Freezing one spin at a time: a lower bound for 7-azaindole in the Hubbard model

The molecule is C₇H₆N₂, with the SMILES c1cnc2[nH]ccc2c1. Its nine heavy atoms, numbered in that order, have one π orbital each, and the 10 bonds are 1–2–…–9, 1–9 and 4–8. The Hamiltonian is H = −t Σ hᵢⱼ + Σ εᵢnᵢ + U Σ nᵢ↑nᵢ↓, where hᵢⱼ = Σσ (c†ᵢσ cⱼσ + h.c.) hops along a bond. Here t = 1 and U = 2, so energies are in units of t. The site energy εᵢ is −0.5 on nitrogen 3, −2.5 on nitrogen 5, and 0 elsewhere.

We bound E₀, the lowest energy of this finite lattice model with 10 π electrons, from below using only 9×9 matrices.

Bounds are rounded outwards (lower ones down, upper ones up), unless marked “about”. Gaps and percentages come from the printed numbers.

The Hückel levels are −3.278, −2.017, −1.456, −0.976, −0.637, 0.737, 1.100, 1.419 and 2.108, so 10 free electrons close a shell below a gap of 1.374. Minimizing the one-body part and the interaction separately gives about −14.73. From above, the best determinant found gives −10.904 and a Lanczos vector of spin 0 over 15,876 determinants gives E₀ ≤ −11.431, a correlation energy of 0.527.

Every multiplet has a state with five electrons of each spin. Write H = H↑ + H↓, where H↑ has the up spins' one-body terms and half of the interaction. The down electrons don't move in H↑ (a Falicov–Kimball model), so its minimum is found by freezing them on five atoms, raising those by 1, and filling the lowest five levels. H↓ has the same minimum. There are 126 patterns, and all were bounded in interval arithmetic in <0.01 s. These are the lowest eight and the highest two. A bond is cut if just one of its ends holds a frozen electron.

frozen on | equivalent patterns | bonds cut | moving electrons there | energy ≥
{2, 4, 6, 8, 9} | 1 | 8 | 1.89 | −6.2283
{1, 2, 4, 6, 9} | 1 | 7 | 1.93 | −6.2052
{2, 4, 6, 7, 9} | 1 | 9 | 1.93 | −6.1902
{2, 4, 7, 8, 9} | 1 | 6 | 1.89 | −6.1900
{1, 2, 4, 7, 9} | 1 | 7 | 1.90 | −6.1841
{1, 2, 4, 6, 8} | 1 | 8 | 1.96 | −6.1704
{1, 4, 6, 8, 9} | 1 | 6 | 1.99 | −6.1394
{1, 2, 6, 8, 9} | 1 | 5 | 2.01 | −6.1253
{3, 5, 6, 7, 8} | 1 | 5 | 2.67 | −5.4970
{2, 3, 5, 6, 7} | 1 | 4 | 2.71 | −5.4927

With {2, 4, 6, 8, 9} frozen, the filled levels are −3.082, −1.568, −1.029, −0.691 and 0.142, and the next is 1.509. Before rounding, the filled levels add up to the table's first energy, so E₀ ≥ 2×(−6.2283) = −12.4566. That closes 69% of the distance from −14.73 to the upper bound and leaves 195% of the correlation energy.

Nothing yet makes the frozen and the moving electrons share one density, as the two spins do at Sᶻ = 0 in any multiplet. Adding Σ wᵢ(nᵢ↑ − nᵢ↓) to H↑ and subtracting it from H↓ leaves H unchanged, and keeps the halves mirror images. A moving electron now pays wᵢ and a frozen one −wᵢ. The table gives densities per spin and atom for the pattern above, each rounded on its own, and tuned values of w, with w₁ = 0.

atom | frozen | moving | trial state | w
1 | 0 | 0.69 | 0.51 | 0
2 | 1 | 0.33 | 0.49 | −0.03
3 | 0 | 0.77 | 0.57 | 0.09
4 | 1 | 0.37 | 0.49 | −0.03
5 | 0 | 0.92 | 0.87 | 0.31
6 | 1 | 0.32 | 0.50 | 0.01
7 | 0 | 0.72 | 0.55 | 0.05
8 | 1 | 0.50 | 0.52 | 0.01
9 | 1 | 0.37 | 0.50 | 0.01

lowest patterns now | bonds cut | filled levels' sum ≥ | Σw over the pattern | energy ≥
{2, 4, 5, 7, 9} | 9 | −5.5195 | 0.31 | −5.8295
{2, 4, 7, 8, 9} | 6 | −5.8177 | 0.01 | −5.8277
{1, 3, 5, 6, 8} | 9 | −5.4071 | 0.42 | −5.8271
{1, 3, 4, 6, 8} | 8 | −5.7433 | 0.08 | −5.8233
{2, 4, 6, 7, 9} | 9 | −5.8133 | 0.01 | −5.8233
{1, 3, 6, 8, 9} | 7 | −5.7025 | 0.12 | −5.8225

So E₀ ≥ 2×(−5.8295) = −11.6590, and the gap shrinks by 78%, to 43% of the correlation energy. For other electron numbers N the same steps give:

U | N | a lowest pattern at w = 0 | bonds cut | E₀ ≥ | with tuned w | E₀ ≤ (determinant)
2 | 8 | {2, 4, 6, 7} | 7 | −13.601 | −12.267 | −11.471
2 | 12 | {1, 2, 4, 6, 7, 8} | 6 | −8.515 | −7.752 | −7.044